How much charge puts BHe⁶⁺'s 1sσ level at −200/9?

An electron in ℝ³ has H = −½Δ − λ(5/r_A + 2/r_B) in atomic units, with A and B fixed 0.6 apart. 1sσ is the lowest level with axial angular momentum 0. We enclose the coupling λ at which its energy is −200/9.

Bounds are rounded outwards (lower ones down, upper ones up), and the denominator ⟨P·WP⟩ is rounded down. Gaps come from the printed bounds.

Put ξ = (r_A+r_B)/0.6, η = (r_B−r_A)/0.6 and ψ = e^(−2ξ)P(ξ,η). Times 2r_Ar_B, the equation becomes LP = λWP, with W = 4.2ξ + 1.8η ≥ 2.4 and
LP = −(ξ²−1)(P_ξξ − 4P_ξ) − 2ξ(P_ξ − 2P) − (1−η²)(P_ηη − 4P) + 2ηP_η.
L is symmetric for the weight e^(−4ξ), under which ξ and η are independent, with ⟨ξ⟩ = 5/4, ⟨ξ²⟩ = 13/8, ⟨ξ³⟩ = 71/32, ⟨ξ⁴⟩ = 103/32, ⟨η²⟩ = 1/3, ⟨η⁴⟩ = 1/5, ⟨η⁶⟩ = 1/7, ⟨η⁸⟩ = 1/9, ⟨η¹⁰⟩ = 1/11 and ⟨η¹²⟩ = 1/13.

λ is the lowest eigenvalue of this problem, and Temple's bound needs a floor ρ under the second. The values of 1/λ are the eigenvalues of the attraction relative to −½Δ + 200/9. For one charge Z they are (3/20)Z times 1 (once), 1/2, 1/3, …, from hydrogen's levels at m = 0. By Weyl's inequality, the sum's second is at most A's second plus B's first. So 1/λ₂ ≤ (3/4)(1/2) + (3/10)(1), and ρ = 40/27 will do. Adding the two top ones already gives λ ≥ 20/21.

L acts as
L(1) = 4 + 4ξ − 4η²,
L(η) = 6η + 4ξη − 4η³,
L(η²) = −2 + 10η² + 4ξη² − 4η⁴,
L(η³) = −6η + 16η³ + 4ξη³ − 4η⁵,
L(ξη⁴) = −12ξη² − 4η⁴ + 22ξη⁴ + 8ξ²η⁴ − 4ξη⁶,
so P = 4 + 6η + 6η² + 4η³ + ξη⁴ has LP = 4 + 16ξ + 12η + 24ξη + 44η² + 12ξη² + 40η³ + 16ξη³ − 28η⁴ + 22ξη⁴ − 16η⁵ + 8ξ²η⁴ − 4ξη⁶ and WP = 16.8ξ + 7.2η + 25.2ξη + 10.8η² + 25.2ξη² + 10.8η³ + 16.8ξη³ + 7.2η⁴ + 4.2ξ²η⁴ + 1.8ξη⁵.
Then ⟨P·LP⟩/⟨P·WP⟩ ≈ 529.358/439.295, the mean, is between 1.205 and 1.2051, so λ ≤ 1.2051. The residual f = LP − 1.21WP is
4 − 4.328ξ + 3.288η − 6.492ξη + 30.932η² − 18.492ξη² + 26.932η³ − 4.328ξη³ − 36.712η⁴ + 22ξη⁴ − 16η⁵ + 2.918ξ²η⁴ − 2.178ξη⁵ − 4ξη⁶.
Averaged over η, f² is about 111.53 − 186.52ξ + 87.729ξ² − 8.3251ξ³ + 0.94608ξ⁴, and its exact coefficients give ⟨f²⟩ ≤ 5.52. The variance is at most ⟨f²/W⟩/⟨P·WP⟩, and W ≥ 2.4 puts that under 5.52/(2.4×439.295) ≤ 0.00524. Temple's bound, mean − variance/(ρ − mean), is λ ≥ 1.205 − 0.00524/(40/27 − 1.2051) ≥ 1.186.

Goerisch's device recovers what W ≥ 2.4 wastes: for any polynomial w, ⟨f²/W⟩ ≤ 2⟨fw⟩ − ⟨Ww²⟩ + ⟨(f−Ww)²⟩/2.4. From 2.30 at w = 0, the best w of degrees (0,1) in ξ and η gives 2.15 (λ ≥ 1.1872), (1,2) gives 1.28 (λ ≥ 1.1944), (1,4) gives 1.01 (λ ≥ 1.1966), (2,6) gives 0.860 (λ ≥ 1.1979) and (4,8) gives 0.851 (λ ≥ 1.1979).

At w = 0, dropping any term but the 4 from 4 + 6η + 6η² + 4η³ + ξη⁴ leaves [0.35, 1.31] without 6η, [0.40, 1.28] without 6η², [0.97, 1.23] without 4η³ and [1.153, 1.208] without ξη⁴.

Lehmann's method maximizes Temple's bound over all P of given degrees in ξ and η, still with ρ = 40/27. The small w has the same degrees as P, and the large w, which the gap refers to, one more in ξ and two more in η. Each row raises whichever degree turns out to help more.
degrees | λ ≥ (small w) | λ ≥ (large w) | λ ≤ | gap/λ | time
(0,0) | none | none | 1.461 | – | 1 ms
(0,1) | 0.331 | 0.820 | 1.281 | 38% | 2 ms
(0,2) | 1.059 | 1.133 | 1.216 | 6.9% | 3 ms
(0,3) | 1.169 | 1.188 | 1.207 | 1.6% | 4 ms
(0,4) | 1.1878 | 1.1986 | 1.2052 | 0.55% | 6 ms
(1,4) | 1.20215 | 1.20308 | 1.20406 | 0.081% | 20 ms
(1,5) | 1.20359 | 1.20384 | 1.20401 | 0.014% | 20 ms
(2,5) | 1.203904 | 1.203950 | 1.203999 | 0.0041% | 50 ms
(2,6) | 1.2039773 | 1.2039894 | 1.2039970 | 0.00063% | 70 ms

By scaling, charges 5 and 2 at the distance 0.6λ have the energy (−200/9)/λ². By the virial theorem, distance times energy falls as they part, so BHe⁶⁺ at 0.6 has 1sσ above (−200/9)/1.203989 ≥ −18.46.